Casimir bounds for spins 1 and 3/2 on a 13-site fragment of the triangular lattice

Sites 1, 2, 3, 6, 7, 8, 9, 12, 13 have spin s = 3/2; sites 4, 5, 10, 11 have spin s = 1. H = Σ J Sᵢ·Sⱼ over 20 bonds:
J = 2 on 1–2, 2–3, 3–6, 6–7, 6–9, 7–8, 9–12, 12–13
J = 1 on 3–4, 4–5, 4–6, 4–7, 5–7, 5–8, 6–10, 7–10, 7–11, 8–11, 9–10, 10–11
Bound E₀, the lowest of its 2.1×10⁷ energies, by splitting H into solvable pieces.

Bounds are rounded outwards (lower ones down, upper ones up). Gaps, the slack and its shares come from the printed numbers.

If H is a sum of pieces, E₀ is at least the sum of their lowest eigenvalues. S(A) sums the spins on the sites A, so S(A)² = Σ s(s+1) + 2Σ Sᵢ·Sⱼ. Two such spins of sizes a and b, coupled to c (written a ⊗ b → c), have S(A)·S(B) = [c(c+1) − a(a+1) − b(b+1)]/2. Images are under (1 13)(2 12)(3 9)(4 10)(5 11).

Minimizing each bond, E₀ ≥ −8×2×(3/2)×(3/2 + 1) − 10×1×(3/2 + 1) − 2×1×(1 + 1) = −89. That would need S₇·S(4,5,6,8,10,11) = −4×2.5 − 2×3.75 = −17.5, below its minimum −12.

A star is a site with some of its neighbours. A linear program shares the couplings among stars:
  S₄·S(3,5,6,7) ≥ −1×(11/2 + 1) = −6.5; likewise S₁₀·S(6,7,9,11)
  2 S₆·S(3,7,9) ≥ −2×(3/2)×(9/2 + 1) = −16.5
  S₇·S(5,8,11) ≥ −(3/2)×(7/2 + 1) = −6.75
  S₈·S(5,7,11) ≥ −(3/2)×(7/2 + 1) = −6.75
  2 S₂·S(1,3) ≥ −2×(3/2)×(3 + 1) = −12; likewise S₁₂·S(9,13)
Pairs in several pieces get their full J: 2×1 = 2 on 7–8 (and pairs equivalent by symmetry). So E₀ ≥ −2×6.5 − 16.5 − 6.75 − 6.75 − 2×12 = −67. No weights do better: ⟨Sᵢ·Sⱼ⟩ = −3.75 on 1–2, 7–8, 12–13; −2.25 on 2–3, 3–4, 6–7, 9–10, 9–12; −3 on 3–6, 6–9; −1.25 on 4–5, 10–11; −1.5 on 4–6, 4–7, 5–7, 5–8, 6–10, 7–10, 7–11, 8–11 obeys all such inequalities at this energy. But it makes S(3,4,6)² = 9.5 + 2×(−2.25 − 3 − 1.5) = −4, below its minimum 0.

Adding triangles:
  S₆·S(3,7,9) ≥ −(3/2)×(9/2 + 1) = −8.25
  0.5 S₇·S(4,6,8) ≥ −0.5×(3/2)×(4 + 1) = −3.75; likewise S₇·S(6,8,10)
  2 S₂·S(1,3) ≥ −2×(3/2)×(3 + 1) = −12; likewise S₁₂·S(9,13)
  0.5 S(3,4,6)² ≥ 0; likewise S(6,9,10)²
  0.25 S(4,5,7)² ≥ 0.25×(1/2)×(3/2) = 0.1875; likewise S(7,10,11)²
  0.5 S₅·S(4,8) ≥ −0.5×1×(5/2 + 1) = −1.75; likewise S₁₁·S(8,10)
  0.25 S(5,7,8)² ≥ 0; likewise S(7,8,11)²
Pairs in several pieces get their full J: 2×1 = 2 on 3–6; 2×0.5 = 1 on 4–5, 4–7, 5–7, 5–8; 1 + 2×0.5 = 2 on 6–7; 4×0.5 = 2 on 7–8 (and pairs equivalent by symmetry). Subtract the squares' s(s+1) terms, 3.5×3.75 + 2.5×2 = 18.125. So E₀ ≥ −8.25 − 2×3.75 − 2×12 + 2×0.1875 − 2×1.75 − 18.125 = −61. Bicliques such as S(3,7)·S(4,6) gain nothing.

Any state's mean energy bounds E₀ from above. A collinear state with 2, 4, 6, 8, 10, 12 down frustrates 4–6, 5–7, 6–10, 7–11 and gives −8×4.5 − 6×1.5 − 2×1 + 4×1.5 = −41. In a coupled state Sᵢ acts as gᵢS(A) (projection theorem), with g = 1 at first. Joining A to B adds the energy K times the product S(A)·S(B), where K = Σ J gᵢgⱼ over the bonds between them:
  Align S(1,3) to 3: g = 1/2.
  Align S(4,8,10) to 7/2: g = 2/7 for s = 1 and 3/7 for s = 3/2.
  Align S(5,11) to 2: g = 1/2.
  Align S(9,13) to 3: g = 1/2.
  S(1,3) with S₂, 3 ⊗ 3/2 → 3/2: product (3.75 − 12 − 3.75)/2 = −6, K = 2×2×(1/2) = 2, energy −12; g scales by (12 − 6)/3.75 = 8/5 and −3/5.
  S(9,13) with S₁₂, 3 ⊗ 3/2 → 3/2: product (3.75 − 12 − 3.75)/2 = −6, K = 2×2×(1/2) = 2, energy −12; g scales by (12 − 6)/3.75 = 8/5 and −3/5.
  S(1,2,3) with S(9,12,13), 3/2 ⊗ 3/2 → 3: product (12 − 3.75 − 3.75)/2 = 2.25, K = 0, energy 0; g scales by 1/2 and 1/2.
  S(1,2,3,9,12,13) with S₇, 3 ⊗ 3/2 → 9/2: product (24.75 − 12 − 3.75)/2 = 4.5, K = 0, energy 0; g scales by (12 + 4.5)/24.75 = 2/3 and 1/3.
  S(1,2,3,7,9,12,13) with S₆, 9/2 ⊗ 3/2 → 3: product (12 − 24.75 − 3.75)/2 = −8.25, K = 2×2×(4/15) + 2×(1/3) = 26/15, energy −14.3; g scales by (24.75 − 8.25)/12 = 11/8 and −3/8.
  S(1,2,3,6,7,9,12,13) with S(5,11), 3 ⊗ 2 → 5: product (30 − 12 − 6)/2 = 6, K = 2×1×(11/24)×(1/2) = 11/24, energy 2.75; g scales by (12 + 6)/30 = 3/5 and 2/5.
  S(1,2,3,5,6,7,9,11,12,13) with S(4,8,10), 5 ⊗ 7/2 → 3/2: product (3.75 − 30 − 15.75)/2 = −21, K = 2×1×(11/50)×(2/7) + 2×1×(1/5)×(2/7) + 2×1×(1/5)×(3/7) + 2×1×(−9/40)×(2/7) + 2×1×(11/40)×(2/7) + 2×(11/40)×(3/7) = 473/700, energy −14.19.
So E₀ ≤ −2×12 − 14.3 + 2.75 − 14.19 = −49.74, with S = 3/2.

method | certified E₀ | relative gap to −52.256
20 bonds | ≥ −89.000 | 70%
+ 127 stars | ≥ −67.000 | 28%
+ 8 triangles | ≥ −61.000 | 17%
+ 8 bicliques | ≥ −61.000 | 17%
+ mixtures of S(A)², S(B)², S(A)·S(B) on pairs, ≤ 6 connected sites, stars or bicliques (0.4 s) | ≥ −55.938 | 7.0%
SDP, ⟨O†O⟩ ≥ 0 for O linear in the spins (43 moments, <0.1 s) | ≥ −69.531 | 33%
SDP, O quadratic (1619 moments, 2 s) | ≥ −52.683 | 0.82%
collinear | ≤ −41.000 | 22%
coupled | ≤ −49.740 | 4.8%
matrix-product state (80 multiplets kept, S = 3/2, 2 s) | ≤ −52.256 | 0

Uncertified ⟨Sᵢ·Sⱼ⟩, averaged over images, in the matrix-product state (coupled state in brackets): −3.18 (−3.00) on 1–2, −2.66 (−3.00) on 2–3, −1.47 (−1.32) on 3–4, −2.61 (−2.20) on 3–6, −1.54 (−1.20) on 4–5, 1.06 (1.35) on 4–6, −1.38 (−1.65) on 4–7, 1.18 (1.38) on 5–7, −1.63 (−1.80) on 5–8, −2.59 (−2.75) on 6–7, −2.87 (−2.48) on 7–8. The last split's slack, −52.256 + 61 = 8.744, divides among its pieces by how far their means in that state (from unrounded correlations) exceed their minima:
piece | mean | minimum | share with images
0.5 S(3,4,6)² | 1.74 | 0 | 40%
0.25 S(4,5,7)² | 1.07 | 0.1875 | 20%
0.25 S(5,7,8)² | 0.71 | 0 | 16%
0.5 S₇·S(4,6,8) | −3.42 | −3.75 | 8%
2 S₂·S(1,3) | −11.67 | −12 | 8%
S₆·S(3,7,9) | −7.80 | −8.25 | 5%
0.5 S₅·S(4,8) | −1.59 | −1.75 | 4%
Rounding makes the shares total 101%.